A particle in a polyomino of 19 squares

· · A B · ·
C D E F G ·
H I J K L M
N O P Q R S

A to S are unit squares. Bound the lowest eigenvalue λ of the continuum −∇² in the lettered region, with ψ = 0 on its walls. How is the kinetic energy shared between the directions?

Bounds, including the ranges in percent, are rounded outwards (lower ones down, upper ones up). Gaps and those ranges come from the printed bounds.

Enlarging the region lowers λ, so the enclosing 6×4 box gives λ ≥ π²(1/36 + 1/16) ≥ 0.8910. Rounding it into a disc of the same area 19 also lowers it (Faber–Krahn), so λ ≥ 2.4048²π/19 ≥ 0.9562. Along a wall-to-wall chord of length ℓ, the kinetic energy is at least π²/ℓ² per unit probability. Summed over the axis-parallel chords through a point, 1/ℓ² is 1/36 + 1/16 = 13/144 in J, K, P and Q; 1/25 + 1/16 = 41/400 in E and F; 1/36 + 1/9 = 5/36 in H, I, L, N, O and R; 1/25 + 1/9 = 34/225 in C, D and G; 1/36 + 1/4 = 5/18 in M and S; 1/16 + 1/4 = 5/16 in A and B. So λ ≥ 13π²/144 ≥ 0.8910.

The inscribed 5×3 rectangle CDEFGHIJKLNOPQR gives λ ≤ 34π²/225 ≤ 1.492. A better trial state mixes the normalized ground states of three rectangles, each extended by zero: u₁ on CDEFGHIJKLNOPQR (5×3, level 1.492), u₂ on HIJKLMNOPQRS (6×2, level 2.742) and u₃ on ABEFJKPQ (2×4, level 3.085). Where they overlap, (∫uᵢuⱼ, ∫∇uᵢ·∇uⱼ) is (0.770, 1.06) for u₁u₂; (0.657, 0.665) for u₁u₃; (0.429, 0.384) for u₂u₃. These are rounded to the safe side, and ψ = 10u₁ + u₂ + 2u₃ has ∫ψ² ≥ 148.396 and ∫|∇ψ|² ≤ 213.618, so λ ≤ 1.440.

Hersch's method gives each shared edge its own number p, and adds p∫ψ² over that edge to the energy on one side and −p∫ψ² on the other, which changes nothing in total. Each square then separates into intervals with these Robin coefficients at their ends (∞ at walls), and λ is at least the lowest square's level. The table gives each interval's two coefficients and its ground state, with rounded constants and coordinates measured within the square, and adds up the exact levels, each rounded down.

square | x ends: ground state | y ends: ground state | level ≥
A | (∞, 0.06): sin(1.61x) | (−1.42, ∞): sinh(1.17(1−y)) | 2.585 − 1.371 = 1.214
B | (−0.06, ∞): sin(1.53(1−x)) | (−1.35, ∞): sinh(1.06(1−y)) | 2.345 − 1.127 = 1.218
C | (∞, −0.97): sin(0.299x) | (−0.59, ∞): sin(1.06(1−y)) | 0.089 + 1.133 = 1.222
D | (0.97, −0.72): sinh(0.644x + 0.80) | (−0.38, ∞): sin(1.28(1−y)) | −0.415 + 1.645 = 1.230
E | (0.72, 0.05): cos(0.797x − 0.73) | (−0.25, 1.42): sin(0.761(1−y) + 0.49) | 0.635 + 0.579 = 1.214
F | (−0.05, 0.98): cos(0.816x + 0.061) | (−0.25, 1.35): sin(0.743(1−y) + 0.50) | 0.665 + 0.552 = 1.217
G | (−0.98, ∞): sin(0.244(1−x)) | (−0.58, ∞): sin(1.08(1−y)) | 0.059 + 1.159 = 1.218
H | (∞, −0.97): sin(0.299x) | (0.66, 0.59): cos(1.06y − 0.56) | 0.089 + 1.129 = 1.218
I | (0.97, −0.33): sin(0.513x + 0.49) | (0.67, 0.38): cos(0.974y − 0.60) | 0.262 + 0.949 = 1.211
J | (0.33, 0.07): cos(0.610x − 0.50) | (0.69, 0.25): cos(0.914y − 0.65) | 0.372 + 0.835 = 1.207
K | (−0.07, 0.55): cos(0.616x + 0.11) | (0.68, 0.25): cos(0.910y − 0.64) | 0.379 + 0.827 = 1.206
L | (−0.55, 1.66): sin(0.379(1−x) + 0.22) | (0.59, 0.58): cos(1.03y − 0.52) | 0.143 + 1.064 = 1.207
M | (−1.66, ∞): sinh(1.50(1−x)) | (0.57, ∞): sin(1.87(1−y)) | −2.261 + 3.486 = 1.225
N | (∞, −0.91): sin(0.515x) | (∞, −0.66): sin(0.976y) | 0.265 + 0.953 = 1.218
O | (0.91, −0.29): sin(0.542x + 0.54) | (∞, −0.67): sin(0.963y) | 0.294 + 0.927 = 1.221
P | (0.29, 0.07): cos(0.582x − 0.46) | (∞, −0.69): sin(0.935y) | 0.338 + 0.874 = 1.212
Q | (−0.07, 0.45): cos(0.556x + 0.13) | (∞, −0.68): sin(0.949y) | 0.308 + 0.900 = 1.208
R | (−0.45, 0.99): sin(0.283(1−x) + 0.28) | (∞, −0.59): sin(1.06y) | 0.080 + 1.133 = 1.213
S | (−0.99, ∞): sin(0.173(1−x)) | (∞, −0.57): sin(1.09y) | 0.029 + 1.184 = 1.213

Hence λ ≥ 1.206, set by K. Subdividing tightens this. Each row below uses the optimal p on its grid for the lower bound, and Rayleigh–Ritz with piecewise biquadratic functions for the upper one. Graded parts grow as 1:3:5:… from both ends.

parts per side | numbers p | functions | lower | upper | gap/upper | time
1 | 28 | 57 | 1.212 | 1.279 | 5.2% | 9 ms
2 equal | 132 | 265 | 1.239 | 1.272 | 2.6% | 20 ms
4 equal | 568 | 1137 | 1.254 | 1.270 | 1.3% | 0.1 s
8 equal | 2352 | 4705 | 1.2618 | 1.2684 | 0.52% | 0.2 s
8 graded | 2352 | 4705 | 1.2643 | 1.2679 | 0.28% | 0.2 s
16 graded | 9568 | 19137 | 1.26674 | 1.26774 | 0.079% | 1.0 s

The certificate's 1.206 closes 80% of the gap between Faber–Krahn's 0.9562 and the upper bound 1.26774.

Let T be the ground state's kinetic energy along the x axis. Multiplying that term by t is the same as dividing lengths along the axis by √t, and the new level is at most 1.26774 + (t − 1)T.

t | lower | upper | hence
0.25 | 0.8913 | 0.8925 | T ≤ 0.502
0.64 | 1.1095 | 1.1111 | T ≤ 0.440
0.81 | 1.1862 | 1.1879 | T ≤ 0.430
1.21 | 1.3494 | 1.3512 | T ≥ 0.388
1.44 | 1.4366 | 1.4385 | T ≥ 0.383
4 | 2.2982 | 2.3004 | T ≥ 0.343

With 1.26674 ≤ λ ≤ 1.26774, T is 30% to 34% of λ along x (the best trial state has 32.2%).